Raising a lower bound a few operators at a time: 4 electrons in 4 orbitals of CrO(CN)₃⁺

CrO(CN)₃⁺, tetrahedral at the metal. Bond lengths in Å: C7–N8 1.17. We keep 4 electrons in 4 atom-centred combinations of RHF/6-31G orbitals, and freeze the other 66. They are 1 = sp(N8), 2 = p(C7), 3 = p(N8), 4 = d(Cr).

Let a_p and b_p remove an up and a down electron from orbital p, and E_pq = a_p†a_q + b_p†b_q. Then H = Σ h_pq E_pq + ½ Σ (pq|rs) (E_pq E_rs − δ_qr E_ps) is defined by these rounded integrals, with h_pq = h_qp and (pq|rs) = (qp|rs) = (rs|pq). Any others are set to zero. That can drop small repulsion integrals, apart from their mean field, which we add to h. With that and the rounding, this H is only a model of the active space. Energies are in millihartree.
h11 = −2556, h22 = −1647, h33 = −2328, h44 = −1036, h12 = 2, h14 = −7, h23 = −154, h24 = −36, h34 = −10
(11|11) = 777, (11|22) = 313, (11|33) = 674, (11|44) = 154, (22|22) = 628, (22|33) = 365, (22|44) = 252, (33|33) = 754, (33|44) = 166, (44|44) = 651
(12|12) = 4, (13|13) = 102, (23|23) = 5
(11|23) = −21, (11|34) = 5, (22|23) = −10, (22|34) = 3, (33|23) = −16, (33|34) = 6, (44|23) = −2, (44|24) = −12, (44|34) = 2
(12|13) = −10

E₀ is the lowest energy of this finite-basis H for 4 electrons with total spin 0. ⟨H⟩ is linear in the moments γ_pq = ⟨E_pq⟩ and Γ(pq|rs) = ⟨E_pq E_rs⟩ − δ_qr γ_ps, the spin-free one- and two-electron reduced density matrices (RDMs). As H is real, we can take the state to be real, with γ_pq = γ_qp and Γ(pq|rs) = Γ(rs|pq) = Γ(qp|sr). Minimizing ⟨H⟩ over all values of the moments that meet a chosen set of necessary conditions is a semidefinite program, and gives a lower bound (the variational 2-RDM method, or bootstrap).

Our operators are the excitations E_pq, the triplet excitations M_pq = √6 b_p†a_q, the singlet pairs S_pq = b_q a_p + b_p a_q, the triplet pairs T_pq = √6 a_q a_p, the hole pairs S† and T†, and c_p = √2 a_p and c†. The square roots only clear fractions. Averaging a state over all directions of its spin leaves γ and Γ unchanged, so we always do so, for trial states too. Then γ and Γ determine the averages of our operators' products. Normal ordering gives
⟨E_pq†E_rs⟩ = δ_pr γ_qs + Γ(qp|rs)
⟨M_pq†M_rs⟩ = 3δ_pr γ_qs − Γ(qp|rs) − 2Γ(qs|rp)
⟨S_pq†S_rs⟩ = Γ(pr|qs) + Γ(ps|qr)
For holes, add 2δ_pq w_rs + 2δ_rs w_pq − δ_ps w_rq − δ_rq w_ps to each Γ(pq|rs), where w = δ − γ.

The N-representability conditions that we impose are:
- Sum rules, two for the number of electrons and one for the total spin: R = Σ γ_pp − 4, R_pq = Σ_r Γ(pq|rr) − 3γ_pq and V_pq = Σ_r Γ(pr|rq) are zero.
- Box bounds: 0 ≤ γ_pp ≤ 2, 0 ≤ Γ(pp|qq) ≤ 4, and any other γ is within ±1 and Γ within ±2.
- ⟨A†A⟩ ≥ 0 for each single operator A above.
- The square O†O has ⟨O†O⟩ ≥ 0 for every real combination O of the operators in a chosen basis, so that their moment matrix ⟨A†B⟩ is positive semidefinite. It has a block for each type of operator, and the constant 1 counts as type E. Complete blocks give the P (S, T), Q (S†, T†) and G (E, M) conditions.

This H is small enough to diagonalize, so we do that first. To make a trial state, we take the main kets of the exact lowest state, and optimize and round their amplitudes. This trial state, which we don't normalize, gives an upper bound. In its kets, pq creates the singlet pair a_p†b_q† + a_q†b_p†, and pp creates a_p†b_p†.
ψ = 200|11 23⟩ + 137|11 22⟩ + 133|11 33⟩ + 27|11 34⟩ + 19|11 24⟩ − 15|22 33⟩ + 4|14 23⟩ + 4|14 33⟩ − 3|24 33⟩ + 2|14 22⟩
Its energy is U ≈ −6346.122, and its correlation energy, counted from the determinant of its most occupied natural orbitals, is 34. The orbitals hold 2.00, 1.00, 0.99 and 0.02 electrons, each rounded separately. By the gap we mean U minus the lower bound, and by a gain or loss a rise or fall of the lower bound. We also solve with complete blocks beforehand, and use that bound and E₀ to judge our progress and decide when to stop.

We start with an empty basis. The bound is then −6973.

At each step we look for single operators or small groups that would rule out the current minimizer, and shortlist them, mainly by cheap estimates that use ψ. We try each candidate by solving again, and keep the one that raises the bound most per operator. Those that we show or work through are picked afterwards: the winner, and a sample that favours large gains and violations. Choices are made before rounding, and ties or very near ties are broken arbitrarily. Gains, losses and computed bounds follow from the rounded gaps, so a very small gain or loss shows as zero. Moments, matrix entries, weights and other diagnostics are each rounded from unrounded values, so they can disagree in the last digits, or show as zero when small. Numbers are computed in floating point unless they are called proved. Proved bounds are rounded outwards, and the windows between them come from the printed numbers, as do percentages. By the minimizer we mean the optimal moments, taken near their analytic centre if they aren't unique.

The dual solution is a certificate: it writes ⟨H⟩ as the bound plus nonnegative terms, such as weighted squares. A term's slack is its value in ψ, so the slacks add up to the gap and show where the bound, or ψ, falls short. In a tight certificate, an operator's square can therefore have a large weight only if the operator nearly annihilates ψ. A certificate's split into squares isn't unique, so squares that we quote in different places can come from different splits. In tables, O combines the new operators, and perhaps some already in the basis, so that its square has a negative average at the minimizer.

Step 1. The gap is 627. We try 22 candidates, and show 6.
The off-diagonal moments that lower the minimizer's energy most, relative to ψ, are Γ(13|13) = −2 (−0.04 in ψ; coefficient 102 in ⟨H⟩, counting every term with this moment), γ24 = 1 (0.14 in ψ; coefficient −72 in ⟨H⟩), Γ(12|31) = 2 (−0.92 in ψ; coefficient −20 in ⟨H⟩) and Γ(23|33) = 2 (0.45 in ψ; coefficient −32 in ⟨H⟩).
add | O | ⟨O†O⟩ | in ψ | gain
E13, E31 | E13 + E31 | −2.0 | 0.94 | 102
M12, M21 | M12 − M21 | −12 | 2.8 | 8
M13, M31 | M13 − M31 | −6.0 | 2.8 | 102
M22, M23 | M23 − 0.8 M22 | −12 | <0.1 | 12
S11, S23, S33 | S11 + S33 − 0.9 S23 | −21 | 3.7 | 228
S11†, S33† | S11† + S33† | −8.0 | 0.52 | 204
We keep S11† and S33†. The new certificate has S33† in the square of S11† + 0.75 S33†, with weight 34, and its cross terms with S33† supply all of the coefficient 102 of Γ(13|13) in ⟨H⟩.

Step 2. The gap is 423. We try 24 candidates, and show 9.
Terms with most slack, taking at most one from each block: 72(1 − γ24) has 62; 24(2 − Γ(24|44)) has 48.
(a) The minimizer has Γ(12|12) = −2 (−0.03 in ψ; coefficient 4 in ⟨H⟩), Γ(11|11) = 0 (1.99 in ψ), γ11 = 1, γ22 = 1 and Γ(22|22) = 0. For O = S11† + S22†,
⟨O†O⟩ = [4 − 4γ11 + 2Γ(11|11)] + [4 − 4γ22 + 2Γ(22|22)] + 4Γ(12|12) = 0.00 + 0.00 − 8.00 = −8.00, against 0.52 in ψ.
Adding S22† would constrain Γ(23|23) and Γ(12|12), whose box-bound terms have slack 12 + 8 = 20. It gains 18.
(b) The minimizer has Γ(12|13) = 2 (0.05 in ψ; coefficient −20 in ⟨H⟩), γ33 = 1, Γ(22|33) = 1 and Γ(23|32) = 1. For O = S11† − 0.8 S23†,
⟨O†O⟩ = [4 − 4γ11 + 2Γ(11|11)] + 0.64[2 − γ22 − γ33 + Γ(22|33) + Γ(23|32)] − 3.2Γ(12|13) = 0.00 + 1.28 − 6.40 = −5.12, against 0.72 in ψ.
Adding S23† would constrain Γ(12|13), γ23 and Γ(23|33), whose box-bound terms have slack 39 + 27 + 16 = 82. It gains 52.
Gains from other candidates: E24 and E34 → 35; E42 and E44 → 48; M12 and M31 → 40; M22 and M23 → 12; M24 and M44 → 24; S23 and S33 → 24; S24 and S44 → 48.
We keep S23†, which puts a singlet pair into p(C7) and p(N8). The new certificate has S23† in the square of S11† + 0.6 S33† − 0.05 S23†, with weight 97, and its cross terms with S23† supply all of the coefficient −20 of Γ(12|13) in ⟨H⟩.

Step 3. The gap is 371. We try 22 candidates, and show 10.
(a) The minimizer has Γ(12|12) = −2 (−0.03 in ψ; coefficient 4 in ⟨H⟩), Γ(11|11) = 0.00 (1.99 in ψ), γ11 = 1.00, γ22 = 1 and Γ(22|22) = 0. For O = S11† + S22†,
⟨O†O⟩ = [4 − 4γ11 + 2Γ(11|11)] + [4 − 4γ22 + 2Γ(22|22)] + 4Γ(12|12) = 0.00 + 0.00 − 8.00 = −8.00, against 0.52 in ψ.
Adding S22† would constrain γ23, Γ(23|23) and Γ(12|12), whose box-bound terms have slack 28 + 12 + 8 = 48. It gains 26.
(b) The minimizer has Γ(12|31) = 2 (−0.92 in ψ; coefficient −20 in ⟨H⟩), Γ(11|22) = 2, Γ(11|23) = 2, Γ(11|33) = 0.00, Γ(12|21) = −1 and Γ(13|31) = 0.00. For O = M21 + 0.8 M31,
⟨O†O⟩ = [3γ11 − 2Γ(11|22) − Γ(12|21)] + 0.64[3γ11 − 2Γ(11|33) − Γ(13|31)] − 1.6[2Γ(11|23) + Γ(12|31)] = 0.00 + 1.92 − 9.60 = −7.68, against 0.55 in ψ.
Adding M21 and M31 would constrain Γ(12|31) and Γ(11|23), whose box-bound terms have slack 12 + 6 = 18. They gain 29.
(c) The minimizer has Γ(24|44) = 2 (0.00 in ψ; coefficient −24 in ⟨H⟩), γ44 = 1.00, Γ(22|44) = 0.00, Γ(24|42) = 0.00 and Γ(44|44) = 0. For O = M24 + M44,
⟨O†O⟩ = [3γ44 − 2Γ(22|44) − Γ(24|42)] + [3γ44 − 3Γ(44|44)] − 6Γ(24|44) = 3.00 + 3.00 − 12.00 = −6.00, against 0.10 in ψ.
Adding M24 and M44 would constrain Γ(24|44), whose box-bound term has slack 48. They gain 24.
Gains from other candidates: E24 and E44 → 24; E42 and E44 → 48; M11, M22 and M23 → 24; M12 and M21 → 8; M22 and M23 → 8; S24 and S44 → 48; S34† → 7.
We keep S22†, which puts a singlet pair into p(C7).

Step 4. The gap is 345. We try 22 candidates, and show 11.
(a) The minimizer has Γ(24|43) = −2 (0.01 in ψ; coefficient 0 in ⟨H⟩), Γ(23|44) = −0.99 (0.01 in ψ; coefficient −4 in ⟨H⟩), Γ(22|44) = 0.00, Γ(24|42) = 0.00, Γ(33|44) = 2.00 and Γ(34|43) = −1.00. For O = S24 + 0.8 S34,
⟨O†O⟩ = [Γ(22|44) + Γ(24|42)] + 0.64[Γ(33|44) + Γ(34|43)] + 1.6[Γ(23|44) + Γ(24|43)] = 0.00 + 0.64 − 4.78 = −4.14, against 0.06 in ψ.
Adding S24 and S34 would constrain Γ(24|43), whose box-bound term has slack 40. They gain 54.
(b) The minimizer has Γ(24|44) = 2 (0.00 in ψ; coefficient −24 in ⟨H⟩), γ24 = 1 (0.14 in ψ; coefficient −72 in ⟨H⟩), γ22 = 1.00, γ44 = 1.00 and Γ(44|44) = 0. For O = E42 − E44,
⟨O†O⟩ = [γ22 + Γ(24|42)] + [γ44 + Γ(44|44)] − 2[γ24 + Γ(24|44)] = 1.00 + 1.00 − 6.00 = −4.00, against 0.75 in ψ.
Adding E42 and E44 would constrain γ24 and Γ(24|44), whose box-bound terms have slack 62 + 48 = 110. They gain 48.
(c) The minimizer has γ23 = 1 and γ33 = 1.00. For O = M43 − 0.8 M42,
⟨O†O⟩ = [3γ33 − 2Γ(33|44) − Γ(34|43)] + 0.64[3γ22 − 2Γ(22|44) − Γ(24|42)] − 1.6[3γ23 − 2Γ(23|44) − Γ(24|43)] = 0.00 + 1.92 − 11.17 = −9.25, against 0.47 in ψ.
Adding M42 and M43 would constrain Γ(24|43) and γ23, whose box-bound terms have slack 40 + 27 = 67. They gain 85.
Gains from other candidates: E24 and E34 → 34; M24 and M44 → 24; S24 and S44 → 48; S12† → 0; S14† → 0; S24† → 0; S24† and S34† → 81; S34† → 8.
We keep M42 and M43. The operator M42 − M43 takes an electron from the antibonding combination of p(C7) and p(N8), φ2 − φ3 (where φ_p is orbital p), which holds only 0.08 electrons. So its square averages to only 0.45 in ψ, against 3.0 for M42 alone. The new certificate has M42 in the square of M43 − M42, with weight 10, and its cross terms with M42 supply −57 of the coefficient −308 of γ23 in ⟨H⟩.

Step 5. The gap is 259.8. We try 23 candidates, and show 9.
Terms with most slack: 72(1 − γ24) has 62; 24(2 − Γ(24|44)) has 48.
Off the diagonal, the energy is lowered most by γ24 = 1 (0.14 in ψ; coefficient −72 in ⟨H⟩), Γ(24|44) = 2 (0.00 in ψ; coefficient −24 in ⟨H⟩), Γ(12|31) = 0.38 (−0.92 in ψ; coefficient −20 in ⟨H⟩) and γ23 = 1 (0.92 in ψ; coefficient −308 in ⟨H⟩).
The minimizer has Γ(34|44) = 2 (0.00 in ψ; coefficient 4 in ⟨H⟩), γ44 = 0.05, Γ(33|44) = 0.04, Γ(34|43) = 0.03 and Γ(44|44) = 0. For O = M34 + M44,
⟨O†O⟩ = [3γ44 − 2Γ(33|44) − Γ(34|43)] + [3γ44 − 3Γ(44|44)] − 6Γ(34|44) = 0.04 + 0.15 − 12.00 = −11.81, against 0.1 in ψ.
Adding M34 and M44 would constrain γ24, Γ(24|44) and Γ(34|44), whose box-bound terms have slack 62 + 48 + 5 = 115. They gain 21.3, and separately they gain 0.0 and 20.4.
Other candidates:
add | O | ⟨O†O⟩ | in ψ | gain
1, E24 | E24 − 0.6 | −0.79 | 0.22 | 23.6
E42, E44 | E44 − 0.9 E42 | −4.6 | 0.59 | 62.2
M22 | M43 − 0.9 M42 + 0.7 M22 | −2.5 | 1.3 | 0.0
M24, M44 | M24 + M44 | −12 | 0.1 | 52.8
M41 | M42 − 0.9 M43 + 0.3 M41 | −0.45 | 1.0 | 0.0
M44 | M44 + 0.8 M43 | −7.6 | 2.5 | 20.4
S24, S44 | S24 − S44 | −8.0 | 0.01 | 48.0
c2, c4 | c4 − 0.6 c2 | −0.81 | 0.22 | 25.3
We keep E42 and E44.

Step 6. The gap is 197.6. We try 33 candidates, and show 12.
Slack in each block or other part of the certificate, leaving out any that rounds to zero: box bounds 130, single operators 19, E 5, M 6, S† 38.
(a) The minimizer has Γ(34|44) = 2 (0.00 in ψ; coefficient 4 in ⟨H⟩), γ33 = 0.99, γ34 = 0, γ44 = 0.40, Γ(33|44) = 0.74, Γ(34|43) = −0.31 and Γ(44|44) = 0. For O = M44 + 0.9 M43,
⟨O†O⟩ = [3γ44 − 3Γ(44|44)] + 0.81[3γ33 − 2Γ(33|44) − Γ(34|43)] + 1.8[3γ34 − 3Γ(34|44)] = 1.20 + 1.46 − 10.80 = −8.14, against 3.1 in ψ.
Adding M44 would constrain γ24 and Γ(34|44), whose box-bound terms have slack 42 + 5 = 47. It gains 21.5.
(b) The minimizer has Γ(22|24) = 1.04 (0.04 in ψ; coefficient 0 in ⟨H⟩), γ22 = 0.96, Γ(22|22) = 0, Γ(22|44) = 0.01 and Γ(24|42) = 0.01. For O = M22 + M42,
⟨O†O⟩ = [3γ22 − 3Γ(22|22)] + [3γ22 − 2Γ(22|44) − Γ(24|42)] − 6Γ(22|24) = 2.88 + 2.85 − 6.24 = −0.51, against 4.7 in ψ.
Adding M22 would constrain Γ(22|34), whose box-bound term has slack 1. It gains 0.0.
(c) The minimizer has Γ(23|33) = 0.88 (0.45 in ψ; coefficient −32 in ⟨H⟩), Γ(33|33) = 0 (0.30 in ψ), Γ(22|33) = 0.95 and Γ(23|32) = 0.95. For O = S33 − 0.6 S23,
⟨O†O⟩ = 2Γ(33|33) + 0.36[Γ(22|33) + Γ(23|32)] − 2.4Γ(23|33) = 0.00 + 0.68 − 2.11 = −1.43, against 0.02 in ψ.
Adding S23 and S33 gains 54.3.
Gains from other candidates: the constant → 4.7; E23 → 1.0; E33 → 0.3; E33 and E34 → 15.7; M33 → 6.5; M41 → 0.0; S12† → 0.0; S14† → 0.0; S34† → 7.5.
We keep S23 and S33. The operator S23 − S33 takes an electron from the antibonding combination of p(C7) and p(N8), φ2 − φ3, which holds only 0.08 electrons. So its square averages to only 0.16 in ψ, against 1.3 for S23 alone. The new certificate has S23 in the square of S33 − 0.56 S23, with weight 72.

Step 7. The gap is 143.3. We try 38 candidates, and show 10.
Slack by part: box bounds 107, single operators 11, E 5, M 5, S 2, S† 13.
Off the diagonal, the energy is lowered most by γ24 = 1 (0.14 in ψ; coefficient −72 in ⟨H⟩), Γ(12|31) = 0.77 (−0.92 in ψ; coefficient −20 in ⟨H⟩) and γ23 = 1 (0.92 in ψ; coefficient −308 in ⟨H⟩).
The minimizer has γ14 = 1 (0.04 in ψ; coefficient −14 in ⟨H⟩) and γ24 = 1 (0.14 in ψ; coefficient −72 in ⟨H⟩). For A = E44, B = E41 and C = E42,
⟨A†A⟩ = γ44 + Γ(44|44) = 0.59
⟨A†B⟩ = γ14 + Γ(14|44) = 1.56, ⟨B†B⟩ = γ11 + Γ(14|41) = 1.89
⟨A†C⟩ = γ24 + Γ(24|44) = 0.83, ⟨B†C⟩ = γ12 + Γ(14|42) = −0.44, ⟨C†C⟩ = γ22 + Γ(24|42) = 1.17
So O = A − 0.7B − 0.5C has ⟨O†O⟩ = −1.5, against 1.0 in ψ.
Adding E41 would constrain γ14 and γ12, whose box-bound terms have slack 13 + 4 = 17. It gains 0.0. The new minimizer satisfies this square mainly by moving Γ(14|44) from 0.56 to −0.84.
Other candidates:
add | O | ⟨O†O⟩ | in ψ | gain
E33, E34 | E34 − 0.8 E44 + 0.7 E33 | −6.0 | 0.92 | 16.0
E33, E34, E43 | E33 + 0.9 E34 + 0.8 E43 | −5.4 | 2.4 | 16.9
M12 | M12 + 0.5 M42 | −0.67 | 0.70 | 0.0
M33 | M33 − M43 | −8.3 | 5.3 | 7.2
M44 | M43 + M44 | −8.6 | 3.7 | 16.5
S22 | S22 − 0.6 S23 | −1.3 | 0.02 | 38.9
S12† | S11† − 0.8 S12† | −1.1 | 0.01 | 0.0
S34† | S33† + S34† | −6.5 | 1.4 | 5.7
c2, c4 | c4 − 0.8 c2 | −0.39 | 0.44 | 5.7
We keep S22, which takes a singlet pair from p(C7). The operator S22 − S23 takes an electron from the antibonding combination of p(C7) and p(N8), φ2 − φ3, which holds only 0.08 electrons. So its square averages to only 0.15 in ψ, against 0.64 for S22 alone. The new certificate has S22 in the square of S22 − 0.98 S23 + 0.52 S33, with weight 29.

Step 8. The gap is 104.4. We try 38 candidates, and show 10.
Terms with most slack: 48(1 − γ24) has 42; 14(1 − γ14) has 13; 5.3(2 + Γ(33|34)) has 11.
(a) The minimizer has Γ(11|34) = −2 (0.25 in ψ; coefficient 10 in ⟨H⟩) and Γ(24|43) = −2 (0.01 in ψ; coefficient 0 in ⟨H⟩). For A = M43, B = M11 and C = M42,
⟨A†A⟩ = 3γ33 − 2Γ(33|44) − Γ(34|43) = 1.84
⟨A†B⟩ = −Γ(11|34) − 2Γ(13|41) = 2, ⟨B†B⟩ = 3γ11 − 3Γ(11|11) = 1.12
⟨A†C⟩ = 3γ23 − 2Γ(23|44) − Γ(24|43) = 2.34, ⟨B†C⟩ = −Γ(11|24) − 2Γ(12|41) = −0.50, ⟨C†C⟩ = 3γ22 − 2Γ(22|44) − Γ(24|42) = 2.98
So O = A − 0.9B − 0.6C has ⟨O†O⟩ = −3.1, against 0.73 in ψ.
Adding M11 would constrain Γ(11|34), whose box-bound term has slack 7. It gains 0.0.
(b) The minimizer has Γ(33|34) = −2 (0.06 in ψ; coefficient 12 in ⟨H⟩), γ33 = 1.00, Γ(33|33) = 0.29, Γ(33|44) = 0.77 and Γ(34|43) = −0.38. For O = M33 − M43,
⟨O†O⟩ = [3γ33 − 3Γ(33|33)] + [3γ33 − 2Γ(33|44) − Γ(34|43)] + 6Γ(33|34) = 2.13 + 1.84 − 12.00 = −8.03, against 5.3 in ψ.
Adding M33 would constrain Γ(33|34), whose box-bound term has slack 11. It gains 7.1.
(c) The minimizer has Γ(34|44) = 2 (0.00 in ψ; coefficient 4 in ⟨H⟩), γ34 = 0, γ44 = 0.39 and Γ(44|44) = 0. For O = M44 + 0.9 M43,
⟨O†O⟩ = [3γ44 − 3Γ(44|44)] + 0.81[3γ33 − 2Γ(33|44) − Γ(34|43)] + 1.8[3γ34 − 3Γ(34|44)] = 1.17 + 1.49 − 10.80 = −8.14, against 3.1 in ψ.
Adding M44 would constrain γ24 and Γ(34|44), whose box-bound terms have slack 42 + 5 = 47. It gains 20.7.
Gains from other candidates: M12 → 0.0; M13 → 0.0; M32 → 0.2; M33, M34 and M44 → 31.5; S12 → 0.0; S34 → 9.4; c1, c2 and c4 → 19.3.
We keep M44, which flips the spin in d(Cr). The new certificate has M44 in the square of M42 − 0.98 M44 − 0.25 M43, with weight 4.1, and its cross terms with M44 supply −24 of the coefficient −72 of γ24 in ⟨H⟩.

Step 9. The gap is 83.7. We try 41 candidates, and show 8.
Off the diagonal, the energy is lowered most by γ24 = 0.89 (0.14 in ψ; coefficient −72 in ⟨H⟩), Γ(12|31) = 1.09 (−0.92 in ψ; coefficient −20 in ⟨H⟩), Γ(33|34) = −2 (0.06 in ψ; coefficient 12 in ⟨H⟩) and Γ(11|34) = −1.59 (0.25 in ψ; coefficient 10 in ⟨H⟩).
add | O | ⟨O†O⟩ | in ψ | gain
E12 | E12 + 0.7 E44 | −0.93 | 0.010 | 0.0
E22, E33, E43 | E43 − 0.7 E22 + 0.7 E33 | −4.8 | 1.6 | 27.7
E33 | E44 − 0.9 E33 | −1.0 | 1.0 | 9.9
E43 | E43 + 0.9 E44 | −3.5 | 1.2 | 4.6
M32 | M32 + 0.8 M42 | −6.4 | 2.6 | 10.1
S34 | S33 + S34 | −6.6 | 0.87 | 5.8
c1, c2, c4 | c4 − 0.9 c1 − 0.9 c2 | −2.4 | 2.1 | 9.0
c2, c3, c4 | c4 − 0.9 c2 + 0.9 c3 | −2.5 | 0.12 | 7.2
We keep M32, which moves an electron from p(C7) to p(N8) and flips its spin.

Step 10. The gap is 73.6. We try 42 candidates, and show 14.
Slack by part: box bounds 24, single operators 1, E 15, M 26, S 1, S† 7.
Terms with most slack: the square of M43 − 0.25 M42 − 0.17 M44 + 0.08 M32 with weight 13 has 22; the square of E44 − 0.89 E42 with weight 27 has 15; 14(1 − γ14) has 13.
(a) The minimizer has Γ(33|34) = −1.14 (0.06 in ψ; coefficient 12 in ⟨H⟩), Γ(33|44) = 1.59 (0.01 in ψ), γ33 = 0.99, Γ(33|33) = 0.29 and Γ(34|43) = −0.80. For O = M43 − 0.8 M33,
⟨O†O⟩ = [3γ33 − 2Γ(33|44) − Γ(34|43)] + 0.64[3γ33 − 3Γ(33|33)] + 4.8Γ(33|34) = 0.59 + 1.34 − 5.47 = −3.54, against 4.5 in ψ.
Adding M33 gains 3.2.
(b) The minimizer has Γ(34|44) = −1.40 (0.00 in ψ; coefficient 4 in ⟨H⟩), γ44 = 0.81 and Γ(44|44) = 0. For O = E34 + 0.8 E44,
⟨O†O⟩ = [γ44 + Γ(34|43)] + 0.64[γ44 + Γ(44|44)] + 1.6Γ(34|44) = 0.01 + 0.52 − 2.24 = −1.71, against 0.04 in ψ.
Adding E34 gains 2.6.
(c) For O = E44 − 0.9 E33,
⟨O†O⟩ = [γ44 + Γ(44|44)] + 0.81[γ33 + Γ(33|33)] − 1.8Γ(33|44) = 0.81 + 1.04 − 2.86 = −1.01, against 1.0 in ψ.
Adding E33 gains 10.1.
Gains from other candidates: E41 → 0.0; E43 → 4.7; M11 → 1.1; M13 → 0.0; M34 → 2.6; M41 → 0.0; S11 → 4.2; S14† → 0.0; S24† → 2.7; T12 and T13 → 2.0; c1, c2 and c4 → 9.0.
We keep E33, which counts the electrons in p(N8). The new certificate has E33 in the square of E44 − 0.52 E33, with weight 37.

Steps 11 to 24, showing only what we keep:
step | gap | add | O | ⟨O†O⟩ | in ψ | gain
11 | 63.5 | E24 | E24 − 0.7 E33 | −0.61 | 0.53 | 10.6
12 | 52.9 | M33 | M33 − M43 − 0.8 M32 | −6.4 | 3.5 | 5.0
13 | 47.9 | E32 | E32 + 0.9 E42 − 0.8 E33 | −1.7 | 1.1 | 5.7
14 | 42.2 | E34 | E34 + 0.9 E44 | −2.3 | 0.05 | 6.9
15 | 35.3 | E43 | E33 − 0.9 E42 + 0.9 E43 − 0.7 E32 | −0.79 | 0.29 | 5.2
16 | 30.1 | c1, c2, c4 | c4 − 0.6 c1 − 0.5 c2 | −1.0 | 0.80 | 13.7
17 | 16.40 | 1 | E34 + 0.9 E24 + 0.4 E33 − 0.7 | −0.23 | 0.079 | 4.23
18 | 12.17 | E23 | E33 − 0.6 E44 + 0.3 E23 − 0.3 E32 − 0.9 | −0.061 | 0.027 | 3.11
19 | 9.06 | E11 | E24 + 0.9 E34 + 0.7 E11 − 1.6 | −0.093 | 0.010 | 3.93
20 | 5.13 | E12 | E12 + E44 | −1.9 | 0.02 | 1.51
21 | 3.62 | E21 | E24 − 0.4 E33 + 0.3 E32 − 0.2 E21 | −0.015 | 0.048 | 0.71
22 | 2.907 | S11 | S23 − 0.8 S33 − 0.7 S22 − 0.1 S11 | −0.028 | 0.011 | 0.530
23 | 2.377 | M11 | M11 + 0.8 M32 − 0.5 M33 | −0.040 | 0.0074 | 0.913
24 | 1.464 | E14 | E14 − 0.5 E33 + 0.4 E32 | −0.074 | 0.037 | 0.226

With 30 operators added, the bound is −6347.360 and the gap is 1.238. We stop here to keep the program small.

If a square averages to −v at the minimizer, forcing it up to zero should raise the bound by about kv²/2, where k is its stiffness. A new operator often gains more than that, since it allows other squares too. One extra solve gives the stiffness of every square: 1/k = gᵀ(∇²Φ)⁻¹g, where g is the gradient of that average with respect to the independent moments, and Φ = −μ Σ log det is the interior-point solver's barrier, summed over the blocks and scalar inequalities, at the central path's point with μ = gap/200. These estimates can be a poor guide, so we leave them out at steps where box bounds account for much of the gap, and out of a step's table, or its set of worked examples, if that has an estimate far above the gap.

To judge what completing one block would gain, we can add up kv²/2 over the negative eigenvectors that it would have at the last minimizer:
block | lowest eigenvalue | Σ kv²/2 | gain
E | −0.033 | <0.001 | 0.503
M | −0.12 | <0.001 | 1.029
S | −0.028 | <0.001 | 0.363
S† | −0.025 | <0.001 | 0.560
T | −0.015 | <0.001 | 0.123
T† | −0.015 | <0.001 | 0.123
Completing every block, which gives all of P, Q and G, would leave a gap of 0.047. Adding the T1 and T2 conditions as well, ⟨O†O + OO†⟩ ≥ 0 for every cubic O, would leave 0.039.

To see which of the first 18 choices still matter, we take each out of the final basis in turn:
operators | gain when added | loss if removed now
S11†, S33† | 204 | 53.9
S23† | 52 | 0.239
S22† | 26 | 0.217
M42, M43 | 85 | 0.230
E42, E44 | 62.2 | 3.47
S23, S33 | 54.3 | 2.62
S22 | 38.9 | 1.454
M44 | 20.7 | 0.218
M32 | 10.1 | 1.125
E33 | 10.1 | 20.57
E24 | 10.6 | 0.842
M33 | 5.0 | 0.991
E32 | 5.7 | 14.85
E34 | 6.9 | 0.648
E43 | 5.2 | 0.338
c1, c2, c4 | 13.7 | 0.000
1 | 4.23 | 8.27
E23 | 3.11 | 5.80

Call an orbital full if it holds over 1.5 electrons in ψ, empty if under 0.5, and otherwise half-full. This is what the bound loses when a whole class of operators is taken out of the basis, leaving aside the constant and any linear operators:
block | takes electrons from | puts them into | operators | loss
E | full | full | 1 | 4.87
E | half-full | full | 1 | 2.50
E | empty | full | 1 | 0.226
E | full | half-full | 1 | 0.225
E | half-full | half-full | 3 | 21.74
E | empty | half-full | 2 | 1.174
E | half-full | empty | 2 | 1.603
E | empty | empty | 1 | 3.05
M | full | full | 1 | 0.884
M | half-full | half-full | 2 | 1.126
M | half-full | empty | 2 | 0.230
M | empty | empty | 1 | 0.218
S | full, full | – | 1 | 0.941
S | half-full, half-full | – | 3 | 2.62
S† | – | full, full | 1 | 47.0
S† | – | half-full, half-full | 3 | 54.5

For a proof in whole numbers, we take the conditions that we chose, and leave out operators or split blocks wherever that loses little. We then search for whole numbers near their sum-of-squares certificate for 20⟨H⟩, by lattice reduction and simulated annealing. Each Gram matrix Z below is given by its lower triangle. It is positive semidefinite, since in Gaussian elimination no pivot is negative, and a zero pivot has only zeros beside it, and so Σ Z_AB ⟨A†B⟩ ≥ 0.

1: 43108
E33: −17012 7244
E11: −13252 4994 4183
E44: −6724 1798 2471 2715
E14: −106 0 0 0 1218
E34: 273 0 −104 −46 0 930
E32: 5772 −2491 −1685 −595 0 −146 881
E23: −5514 2350 1619 595 0 22 −812 764
E12: −19 6 16 3 −170 1 0 4 602
E24: −832 173 299 89 0 −417 21 33 −1 451
E42: 511 −58 −225 −365 0 0 18 −21 34 0 60
E43: −448 177 138 80 0 0 −61 58 −32 0 −12 10
E21: 43 −6 −16 −3 0 32 −4 0 26 −34 1 −1 4
Pivots: 43108, 530, 4.4, 158, 384, 480, 0.19, 0.56, 463, 4.8, 2.5, 0.13, 0.15

M11: 1089
M32: 471 221
M44: 383 156 145
M33: −326 −153 −108 106
M42: −32 −13 −12 9 1
M43: −32 −13 −12 9 1 1
Pivots: 1089, 17, 4.9, 0.08, 0.003, 0

S23: 875
S33: −750 677
S22: −541 431 366
S11: −59 50 37 4
Pivots: 875, 34, 0.16, 0.008

S11†: 3318
S33†: 460 70
S22†: −30 0 12
S23†: −41 1 11 12
Pivots: 3318, 6.2, 9.0, 0.07

Single squares, with |O|² = O†O: 2123|S13†|²
Sum rules: −16492 R + 61 R11 + 6199 R22 + 236 R23 − 212 R24 + 656 R33 + 68 R34 − 1157 R44 + 149 V11 − 675 V22 + 1484 V23 + 212 V24 − 1536 V33 − 128 V34 + 165 V44
Subtract the averages of all these from 20⟨H⟩. For example, these coefficients of 20⟨H⟩ split as follows:
γ23: −6160 = −4490 (E) − 912 (M) − 48 (S†) − 708 (sum rules) − 2 (remainder)
γ24: −1440 = −2004 (E) − 72 (M) + 636 (sum rules)
Γ(11|23): −840 = −132 (E) − 942 (M) + 236 (sum rules) − 2 (remainder)
Γ(12|31): −400 = −1884 (M) + 1484 (sum rules)
Γ(13|31): 2040 = 1304 (M) + 2123 (single squares) − 1387 (sum rules)
Γ(22|23): −400 = −2164 (S) + 44 (S†) + 1720 (sum rules)
Γ(23|33): −640 = −282 (E) + 918 (M) − 3000 (S) + 4 (S†) + 1720 (sum rules)
The remainder is −126946 − 2γ23 − 2Γ(11|23) + 11Γ(33|44) + 5222Γ(44|44), which by the box bounds is at least −126952.
So E₀ ≥ −126952/20. The computed bound was −6347.360, so this shorter proof gives up 0.240.

With the trial state, we have proved −6347.600 ≤ E₀ ≤ −6346.121, a window of 1.479, or 4.4% of ψ's correlation energy. Our earlier diagonalization gave E₀ ≈ −6346.161, so the lower bound is off by 1.439 and the upper by 0.040.